Frustrating spins 1/2 on a 10-site fragment of the triangular lattice

All 10 sites have spin s = 1/2. H = Σ J Sᵢ·Sⱼ over 17 bonds:
J = 4 on 6–8, 7–8
J = 3 on 1–3, 1–4, 2–4, 2–5, 3–6, 4–6, 4–7, 5–7, 8–9, 8–10
J = x on 1–2, 3–4, 4–5, 6–7, 9–10
As x rises from 0, bound the first point x* at which the ground state's total spin changes.

Bounds are rounded outwards (lower ones down, upper ones up), and the intercepts and slopes of the states' lines are rounded up. Percentages come from the printed bounds.

Write H = A + xB. For x ≤ 0, Lieb–Mattis applies to the sublattices {1,2,6,7,9,10} and {3,4,5,8}, of spins 6×1/2 = 3 and 4×1/2 = 2, so S = 1. Let E be the lowest energy with S = 1, and F that of the other 5 sectors. Certified diagonalization (<0.1 s) gives, at x = 0:
S | multiplets | energy ≥ | slope ⟨B⟩ ≤
0 | 42 | −13.583 | 0.046
1 | 90 | −14.807 | 1.044
2 | 75 | −11.930 | 1.129
3 | 35 | −7.715 | 0.944
4 | 9 | −0.521 | 1.174
The one sector left out has energy ≥ 9.499.

Split B into solvable pieces, with S(…) summing spins:
  S₄·S(3,5) ≥ −(1/2)×(1 + 1) = −1
  S₁·S₂ ≥ −(1/2)×(1/2 + 1) = −0.75
  S₆·S₇ ≥ −(1/2)×(1/2 + 1) = −0.75
  S₉·S₁₀ ≥ −(1/2)×(1/2 + 1) = −0.75
So B ≥ −1 − 0.75 − 0.75 − 0.75 = −3.25. By Weyl, F ≥ −13.583 − 3.25x while E's state at x = 0 gives E ≤ −14.806 + 1.044x, so x* ≥ 1.223/4.294 ≥ 0.284.

E and F are concave, so they lie above their chords and below their states' lines ⟨A⟩ + x⟨B⟩. The spin holds while one of E's lines is under F's chords, and has changed once one of F's lines is under E's chords. A coarse scan first finds the spin changed at x = 1.5, so start there.
x = 1.5: E ≥ −13.37 with line −14.625 + 0.837x, and F ≥ −13.639 (S = 0) with line −13.415 − 0.148x.
  −14.625 + 0.837x minus F's chord is −1.042 at 0 and 0.2695 at 1.5, so x* ≥ 1.5×1.042/1.3115 ≥ 1.191.
  −13.415 − 0.148x minus E's chord is 1.392 at 0 and −0.267 at 1.5, so x* ≤ 1.5×1.392/1.659 ≤ 1.259.
x = 1.23: E ≥ −13.604 with line −14.7 + 0.893x, and F ≥ −13.605 (S = 0) with line −13.483 − 0.098x.
  −14.7 + 0.893x minus F's chord is −1.117 at 0 and 0.00339 at 1.23, so x* ≥ 1.23×1.117/1.12039 ≥ 1.2262.
  −13.483 − 0.098x minus E's chord is 0.00046 at 1.23 and −0.26 at 1.5, so x* ≤ 1.23 + 0.27×0.00046/0.26046 ≤ 1.2305.
x = 1.228: E ≥ −13.6053 with line −14.7012 + 0.8926x, and F ≥ −13.6047 (S = 0) with line −13.4835 − 0.0986x.
  [0, 1.228] is safe: at worst, at 1.228, −13.6050 < −13.6047.
  −14.7012 + 0.8926x minus F's chord is −0.0003872 at 1.228 and 0.001698 at 1.23, so x* ≥ 1.228 + 0.002×0.0003872/0.0020852 ≥ 1.2283.
  −13.4835 − 0.0986x minus E's chord is 0.0007192 at 1.228 and −0.000778 at 1.23, so x* ≤ 1.228 + 0.002×0.0007192/0.0014972 ≤ 1.2290.

So 1.2283 ≤ x* ≤ 1.2290. The width is 0.057% of the lower end, and Weyl's bound reached 23% of that end. To first order in x, S = 0 would cross at (−13.583 + 14.807)/(1.044 − 0.046) ≈ 1.23. Classical spins start to cant near 1.50. Further diagonalization finds a ground state with S = 0 at x = 1.24, 1.5, 3, 4.5, 6, 9, 15 and 30.